Pairing of 4 active electrons in shells of a circular disc: quasi-spin bounds

Above eight frozen levels, the model keeps five levels at ε = 0, 0.2, 2, 2.4, 2.8 (in model units), with room for Ω = 1, 2, 2, 2, 2 time-reversed pairs. All 4 electrons are paired (seniority 0). With p_j pairs in level j, and S₊ = Σ S_j₊ creating a pair in any state,
H = 0.4 p₂ + 4 p₃ + 4.8 p₄ + 5.6 p₅ − G S₊S₋, G = 0.15.
Bound the lowest energy E in this sector.

Bounds are rounded outwards (lower ones down, upper ones up), and the terms that go into them to the safe side. Gaps come from the printed numbers, unless stated otherwise.

The levels are quasi-spins 1/2, 1, 1, 1, 1, with S_j₊S_j₋ = p_j(Ω_j − p_j + 1). The Fermi sea p = (1, 1, 0, 0, 0) gives E ≤ 0.4 − 0.15·(1·1 + 1·2) = −0.05. The total quasi-spin is ≤ 9/2, so its Casimir gives S₊S₋ ≤ 2·8 = 16 and E ≥ 0.4 − 0.15·16 = −2. The state φ that attains 16 fills each level to 2/9, and has energy (2/9)·29.6 − 2.4 ≤ 4.1778.

Pair vibrations (RPA). Close the lowest two levels, with three pairs and energy 0.8. Let b = S_j₋/√Ω_j above and S_j₊/√Ω_j below. Then b†b is at most the number of excitations and [b, b†] ≤ 1, so Bogoliubov's sum of squares for true bosons, if stable, still bounds H from below. The modes solve
1/z + 2/(z − 0.4) + 2/(4 − z) + 2/(4.8 − z) + 2/(5.6 − z) = 1/0.15.
At z = 0.9032 the left side is at most 1.10718 + 3.97457 + 0.64583 + 0.51325 + 0.42583 < 1/0.15, so this chemical potential is stable, and the roots below that are ≤ 0.0853 and 0.9032. Their shifts from the closed levels give the zero-point energy, and the missing pair counts at the chemical potential, so E ≥ 0.8 − 0.9032 − (0.0853 − 0) − (0.9032 − 0.4) ≥ −0.6917.

Cauchy–Schwarz. With weights w = 0.3437, 0.4744, 0.0709, 0.0596, 0.0514 of sum 1, S₊S₋ ≤ Σ S_j₊S_j₋/w_j, so H ≥ Σ f_j(p_j) with convex f_j:
f₁ = −(0.15/0.3437) p(2 − p), increments −0.4364
f₂ = 0.4 p − (0.15/0.4744) p(3 − p), increments −0.2324, 0.4000
f₃ = 4 p − (0.15/0.0709) p(3 − p), increments −0.2313, 4.0000
f₄ = 4.8 p − (0.15/0.0596) p(3 − p), increments −0.2336, 4.8000
f₅ = 5.6 p − (0.15/0.0514) p(3 − p), increments −0.2366, 5.6000
The 2 smallest increments end at −0.2366 (next: −0.2336) and give p = (1, 0, 0, 0, 1), so E ≥ −0.43643 + 0 + 0 + 0 − 0.23658 ≥ −0.6731.

Two-level pieces. Write H as a sum of four pieces, each with one step of the spectrum and a share of G, so that E is at least the sum of their minima. With q pairs above level k, a piece is tridiagonal in q, for two quasi-spins that Perron–Frobenius makes maximal.
k | piece | quasi-spins | q | lowest ≥
1 | 0.4 q − 0.00015 S₊S₋ | 1/2, 4 | 1 to 2 | 0.39864
2 | 3.6 q − 0.14955 S₊S₋ | 3/2, 3 | 0 to 2 | −0.78128
3 | 0.8 q − 0.00015 S₊S₋ | 5/2, 2 | 0 to 2 | −0.00121
4 | 0.8 q − 0.00015 S₊S₋ | 7/2, 1 | 0 to 2 | −0.00181
Piece 1 has diagonal (0.39865, 0.7979) and off-diagonal −0.00015·(√14). Shifted by −0.39864, its pivots are 1.00×10⁻⁵, 0.37 > 0.
Piece 2 has diagonal (−0.5982, 2.25405, 5.7045) and off-diagonal −0.14955·(√24, √30). Shifted by 0.78128, its pivots are 0.183, 0.103, 0.0013 > 0.
Piece 3 has diagonal (−0.0012, 0.79865, 1.5991) and off-diagonal −0.00015·(√32, √30). Shifted by 0.00121, its pivots are 1.00×10⁻⁵, 0.728, 1.6 > 0.
Summing all four, E ≥ −0.3857.

Barta. No off-diagonal element of H is positive, so E is at least the least local energy Hψ/ψ of any ψ > 0. With the amplitude Π x_j^p_j on each placement of the 2 pairs, Hψ/ψ = Σ 2ε_j p_j − G[2 + (Σ p_j/x_j)(Σ (Ω_j − p_j) x_j)]. For x = 1, 0.527, 0.0871, 0.0734, 0.0635, the five lowest of the 14 fillings p and the highest are
(0, 0, 0, 2, 0): 9.6 − 0.15·(2 + 27.24796·2.3552) ≥ −0.3262
(0, 2, 0, 0, 0): 0.8 − 0.15·(2 + 3.79507·1.448) ≥ −0.3243
(1, 1, 0, 0, 0): 0.4 − 0.15·(2 + 2.89754·0.975) ≥ −0.3238
(0, 0, 0, 0, 2): 11.2 − 0.15·(2 + 31.49607·2.375) ≥ −0.3205
(0, 0, 0, 1, 1): 10.4 − 0.15·(2 + 29.37201·2.3651) ≥ −0.3202
(1, 0, 0, 0, 1): 5.6 − 0.15·(2 + 16.74804·1.4385) ≥ 1.6861
So E ≥ −0.3262.

The projected BCS state (S₁₊ + 0.57 S₂₊ + 0.063 S₃₊ + 0.052 S₄₊ + 0.045 S₅₊)²|0⟩/2! has a squared norm of about 0.784, the t² coefficient of (1 + t) (1 + 0.3249 t)² (1 + 0.003969 t)² (1 + 0.002704 t)² (1 + 0.002025 t)². It has ⟨p⟩ ≈ 0.851, 1.11, 0.0168, 0.0115, 0.00860 and, from unrounded values, Σ 2ε_j⟨p_j⟩ ≤ 0.615512 and ⟨S₊S₋⟩ ≥ 5.806465, so E ≤ 0.615512 − 0.15·5.806465 ≤ −0.25545. Barta's least and greatest local energies Hψ/ψ for a converged ψ > 0 (14 components, 20 ms) give −0.25849 ≤ E ≤ −0.25848, with ⟨p⟩ ≈ 0.860, 1.10, 0.0166, 0.0115, 0.00845. That upper bound is a gain of 0.20848 on the sea, of which this projected state misses 1.5%.

The column G = 0.15 gives the gap from each lower bound above to −0.25848, as a share of that gain. The other two use their own gains, and retuned, unrounded bounds.
method | G = 0.0375 | G = 0.15 | G = 0.6 | time
Casimir | 3669% | 835% | 134% | <1 ms
bosons | 124% | 208% | 43% | 0.1 s
Cauchy–Schwarz | 810% | 199% | 43% | 50 ms
two-level pieces | 266% | 61% | 11% | 80 ms
Barta | 82% | 32% | 6.5% | 40 ms